How much charge puts NeN¹⁶⁺'s 1sσ level at −800/9?

An electron in ℝ³ has H = −½Δ − λ(10/r_A + 7/r_B) in atomic units, with A and B fixed 0.15 apart. 1sσ is the lowest level with axial angular momentum 0. We enclose the coupling λ at which its energy is −800/9.

Bounds are rounded outwards (lower ones down, upper ones up), and the denominator ⟨P·WP⟩ is rounded down. Gaps come from the printed bounds.

Put ξ = (r_A+r_B)/0.15, η = (r_B−r_A)/0.15 and ψ = e^(−ξ)P(ξ,η). Times 2r_Ar_B, the equation becomes LP = λWP, with W = 2.55ξ + 0.45η ≥ 2.1 and
LP = −(ξ²−1)(P_ξξ − 2P_ξ) − 2ξ(P_ξ − P) − (1−η²)(P_ηη − P) + 2ηP_η.
L is symmetric for the weight e^(−2ξ), under which ξ and η are independent, with ⟨ξ⟩ = 3/2, ⟨ξ²⟩ = 5/2, ⟨ξ³⟩ = 19/4, ⟨ξ⁴⟩ = 21/2, ⟨η²⟩ = 1/3, ⟨η⁴⟩ = 1/5, ⟨η⁶⟩ = 1/7 and ⟨η⁸⟩ = 1/9.

λ is the lowest eigenvalue of this problem, and Temple's bound needs a floor ρ under the second. The values of 1/λ are the eigenvalues of the attraction relative to −½Δ + 800/9. For one charge Z they are (3/40)Z times 1 (once), 1/2, 1/3, …, from hydrogen's levels at m = 0. By Weyl's inequality, the sum's second is at most A's second plus B's first. So 1/λ₂ ≤ (3/4)(1/2) + (21/40)(1), and ρ = 10/9 will do. Adding the two top ones already gives λ ≥ 40/51.

L acts as
L(1) = 1 + 2ξ − η²,
L(η²) = −2 + 7η² + 2ξη² − η⁴,
L(η) = 3η + 2ξη − η³,
L(ξ) = −2 − ξ + 4ξ² − ξη²,
so P = 14 + ξ + 4η + 3η² has LP = 6 + 27ξ + 12η + 4ξ² + 8ξη + 7η² + 5ξη² − 4η³ − 3η⁴ and WP = 35.7ξ + 6.3η + 2.55ξ² + 10.65ξη + 1.8η² + 7.65ξη² + 1.35η³.
Then ⟨P·LP⟩/⟨P·WP⟩ ≈ 1045.248/1108.207, the mean, is between 0.94318 and 0.94319, so λ ≤ 0.94319. The residual f = LP − 0.94WP is
6 − 6.558ξ + 6.078η + 1.603ξ² − 2.011ξη + 5.308η² − 2.191ξη² − 5.269η³ − 3η⁴.
Averaged over η, f² is about 55.587 − 109.48ξ + 77.879ξ² − 23.366ξ³ + 2.5696ξ⁴, and its exact coefficients give ⟨f²⟩ ≤ 2.06. The variance is at most ⟨f²/W⟩/⟨P·WP⟩, and W ≥ 2.1 puts that under 2.06/(2.1×1108.207) ≤ 0.000886. Temple's bound, mean − variance/(ρ − mean), is λ ≥ 0.94318 − 0.000886/(10/9 − 0.94319) ≥ 0.9379.

Goerisch's device recovers what W ≥ 2.1 wastes: for any polynomial w, ⟨f²/W⟩ ≤ 2⟨fw⟩ − ⟨Ww²⟩ + ⟨(f−Ww)²⟩/2.1. From 0.981 at w = 0, the best w of degrees (0,1) in ξ and η gives 0.941 (λ ≥ 0.93812), (1,2) gives 0.820 (λ ≥ 0.93877), (1,4) gives 0.694 (λ ≥ 0.93945), (2,6) gives 0.533 (λ ≥ 0.94031) and (4,8) gives 0.491 (λ ≥ 0.94054).

At w = 0, dropping any term but the 14 from 14 + ξ + 4η + 3η² leaves [0.864, 0.948] without 3η², [0.897, 0.953] without 4η and [0.909, 0.946] without ξ.

Lehmann's method maximizes Temple's bound over all P of given degrees in ξ and η, still with ρ = 10/9. The small w has the same degrees as P, and the large w, which the gap refers to, one more in ξ and two more in η. Each row raises whichever degree turns out to help more.
degrees | λ ≥ (small w) | λ ≥ (large w) | λ ≤ | gap/λ | time
(0,0) | 0.807 | 0.867 | 0.959 | 9.8% | 3 ms
(1,0) | 0.838 | 0.890 | 0.957 | 7.1% | 7 ms
(1,1) | 0.872 | 0.902 | 0.948 | 4.9% | 10 ms
(1,2) | 0.9397 | 0.9411 | 0.9431 | 0.21% | 20 ms
(1,3) | 0.9412 | 0.9419 | 0.9431 | 0.13% | 40 ms
(2,3) | 0.94261 | 0.94275 | 0.94297 | 0.023% | 80 ms
(3,3) | 0.94277 | 0.94285 | 0.94297 | 0.013% | 0.1 s
(3,4) | 0.942928 | 0.942941 | 0.942962 | 0.0022% | 0.1 s
(4,4) | 0.9429536 | 0.9429564 | 0.9429610 | 0.00049% | 0.2 s

By scaling, charges 10 and 7 at the distance 0.15λ have the energy (−800/9)/λ². By the virial theorem, distance times energy falls as they part, so NeN¹⁶⁺ at 0.15 has 1sσ below (−800/9)/0.942961 ≤ −94.26.